Effective mass along ∇x from the ground state's density, in a simple cubic lattice with space group Pn3̄m

In the infinite continuum, H = −∇² + (∇²√ρ)/√ρ has ground state √ρ, where

ρ = 1 − 0.25 C₁ + 0.3 C₂
C₁ = cos x cos y cos z
C₂ = cos 2x sin y sin z + cyclic

For small k along ∇x the lowest band is φ|k|². Bound φ = m/m*, which is also a mean-field condensate's superfluid fraction at this density. “+ cyclic” adds the two images, under x → y → z → x, of all the terms before it in its sum.

Bounds are rounded outwards (lower ones down, upper ones up). Percentages come from the printed numbers.

For periodic u, the state √ρ exp(iκ(x + u)) has energy κ²J, where J = ⟨ρ|∇(x + u)|²⟩ is a mean over the cell. The best u is exact to order κ², so φ = min J. Subdividing the cell proves 0.09 ≤ ρ ≤ 1.46, so φ ≥ 0.09. By Cauchy–Schwarz, any conserved current also gives a lower bound. A uniform one gives φ ≥ 1/⟨1/ρ⟩ ≥ 0.94, and straight streamlines (Leggett) the mean of each line's harmonic mean, φ ≥ 0.94. At fixed x, ρ averages to 1, so no u(x) improves on φ ≤ 1.

Any u has a residual r = ∇·ρ∇(x + u), and correcting it would lower J by exactly ⟨r (−∇·ρ∇)⁻¹ r⟩. Replacing ρ there by its extremes puts the minimum between J − R/0.09 and J − R/1.46, where R = ⟨r (−∇²)⁻¹ r⟩. These 26 waves are needed, with −∇²f = tf:

wave | t | mean square
f₁ = sin x cos y cos z | 3 | 1/8
f₂ = sin 2x sin y sin z | 6 | 1/8
f₃ = cos x cos 2y sin z + cos x sin y cos 2z | 6 | 1/4
f₄ = cos x sin y + cos x sin z | 2 | 1/2
f₅ = sin 2x | 4 | 1/2
f₆ = sin 2y cos z + cos y sin 2z | 5 | 1/2
f₇ = sin 2x cos 2y + sin 2x cos 2z | 8 | 1/2
f₈ = cos 2x sin 2y cos z + cos 2x cos y sin 2z | 9 | 1/4
f₉ = sin x sin 2y sin 2z | 9 | 1/8
f₁₀ = cos 3x sin y + cos 3x sin z | 10 | 1/2
f₁₁ = cos x sin 3y + cos x sin 3z | 10 | 1/2
f₁₂ = sin 2x cos 2y cos 2z | 12 | 1/8
f₁₃ = cos 3y sin 2z + sin 2y cos 3z | 13 | 1/2
f₁₄ = cos 3x cos 2y sin z + cos 3x sin y cos 2z | 14 | 1/4
f₁₅ = sin 2x sin 3y sin z + sin 2x sin y sin 3z | 14 | 1/4
f₁₆ = cos x sin 3y cos 2z + cos x cos 2y sin 3z | 14 | 1/4
f₁₇ = sin 4x | 16 | 1/2
f₁₈ = sin 3x sin 2y sin 2z | 17 | 1/8
f₁₉ = cos 2x cos 3y sin 2z + cos 2x sin 2y cos 3z | 17 | 1/4
f₂₀ = cos 3x sin 3y + cos 3x sin 3z | 18 | 1/2
f₂₁ = sin 4x cos 2y + sin 4x cos 2z | 20 | 1/2
f₂₂ = sin 2x cos 4y + sin 2x cos 4z | 20 | 1/2
f₂₃ = cos 3x sin 3y cos 2z + cos 3x cos 2y sin 3z | 22 | 1/4
f₂₄ = sin 2x sin 3y sin 3z | 22 | 1/8
f₂₅ = sin 4x cos 2y cos 2z | 24 | 1/8
f₂₆ = sin 2x cos 4y cos 2z + sin 2x cos 2y cos 4z | 24 | 1/4

∇x·∇C₁ = −f₁ and ∇x·∇C₂ = −2 f₂ + f₃. So u = 0 has r = 0.25 f₁ − 0.6 f₂ + 0.3 f₃ and R = 0.25²×(1/8)/3 + 0.6²×(1/8)/6 + 0.3²×(1/4)/6 ≈ 0.01385, giving 0.846 ≤ φ ≤ 0.991, which gains nothing from below. Next vary u in f₁, f₂ and f₃.

−∇·(C₁∇f₁) = (1/4) f₅ + (1/2) f₇ + (3/4) f₁₂
−∇·(C₂∇f₁) = (1/8) f₆ − (3/8) f₈ − (3/8) f₉ + (5/8) f₁₃ + (7/8) f₁₈ − (7/8) f₁₉
−∇·(C₁∇f₂) = (3/4) f₉ + (5/4) f₁₈
−∇·(C₂∇f₂) = (3/8) f₃ − (1/8) f₄ + (5/8) f₁₀ + (5/8) f₁₁ − (7/8) f₁₄ − (7/8) f₁₆ + f₁₇ − (9/8) f₂₀ − (5/4) f₂₁ + (11/8) f₂₃ + (3/2) f₂₅
−∇·(C₁∇f₃) = (1/2) f₆ + (3/4) f₈ + f₁₃ + (5/4) f₁₉
−∇·(C₂∇f₃) = (3/4) f₂ + (3/8) f₃ − (1/8) f₄ + (1/2) f₅ − (1/2) f₇ − (5/8) f₁₀ + (5/8) f₁₁ + (7/8) f₁₄ − (7/4) f₁₅ − (7/8) f₁₆ + (9/8) f₂₀ + (5/4) f₂₂ − (11/8) f₂₃ + (11/4) f₂₄ − (3/2) f₂₆

With coefficients c₁, c₂ and c₃, J = 1 − 0.0625 c₁ + 0.15 c₂ − 0.15 c₃ + 0.375 c₁² + 0.75 c₂² + 0.05625 c₂c₃ + 1.528125 c₃². Near its minimum, u = 0.08 f₁ − 0.1 f₂ + 0.05 f₃ has J ≈ 0.98594 and
r = 0.01 f₁ − 0.01125 f₂ + 0.005625 f₃ − 0.001875 f₄ − 0.0025 f₅ + 0.00325 f₆ + 0.0175 f₇ + 0.018375 f₈ − 0.00975 f₉ + 0.028125 f₁₀ + 0.009375 f₁₁ + 0.015 f₁₂ − 0.0025 f₁₃ − 0.039375 f₁₄ + 0.02625 f₁₅ − 0.013125 f₁₆ + 0.03 f₁₇ − 0.05225 f₁₈ + 0.036625 f₁₉ − 0.050625 f₂₀ − 0.0375 f₂₁ − 0.01875 f₂₂ + 0.061875 f₂₃ − 0.04125 f₂₄ + 0.045 f₂₅ + 0.0225 f₂₆.
Then R ≈ 0.000382 (its largest parts being 19% from f₂₀, 11% from f₂₃ and 10% from f₁₀), so 0.9816 ≤ φ ≤ 0.9857. The best u has the symmetry of ∇x·∇ρ, and all such waves up to a cutoff give:

symmetrized waves in u | J ≤ | φ ≥ | φ ≤ | width/(1 − φ) | time
6 with t ≤ 6 | 0.9860 | 0.9815 | 0.9857 | 29% | 1 ms
14 with t ≤ 12 | 0.9859 | 0.9821 | 0.9857 | 25% | 0.9 ms
32 with t ≤ 21 | 0.9856 | 0.9841 | 0.9855 | 9.6% | 2 ms
73 with t ≤ 38 | 0.98542 | 0.98525 | 0.98541 | 1.1% | 2 ms
161 with t ≤ 67 | 0.985391 | 0.985365 | 0.985389 | 0.16% | 7 ms
358 with t ≤ 116 | 0.9853864 | 0.9853835 | 0.9853862 | 0.018% | 9 ms
565 with t ≤ 160 | 0.98538591 | 0.98538518 | 0.98538586 | 0.0047% | 23 ms

So 1.01483088 ≤ m*/m ≤ 1.01483159. Second order in ρ − 1 gives 1 − 0.01385, which is provably too high, by about 5.2% of 1 − φ.

Changing the modulation gives:

ρ | second order | certified φ
1 − 0.125 C₁ + 0.15 C₂ | 0.9965 | [0.9964, 0.9965]
1 + 0.3 C₂ | 0.9888 | [0.9880, 0.9881]
1 − 0.25 C₁ | 0.9974 | [0.9973, 0.9974]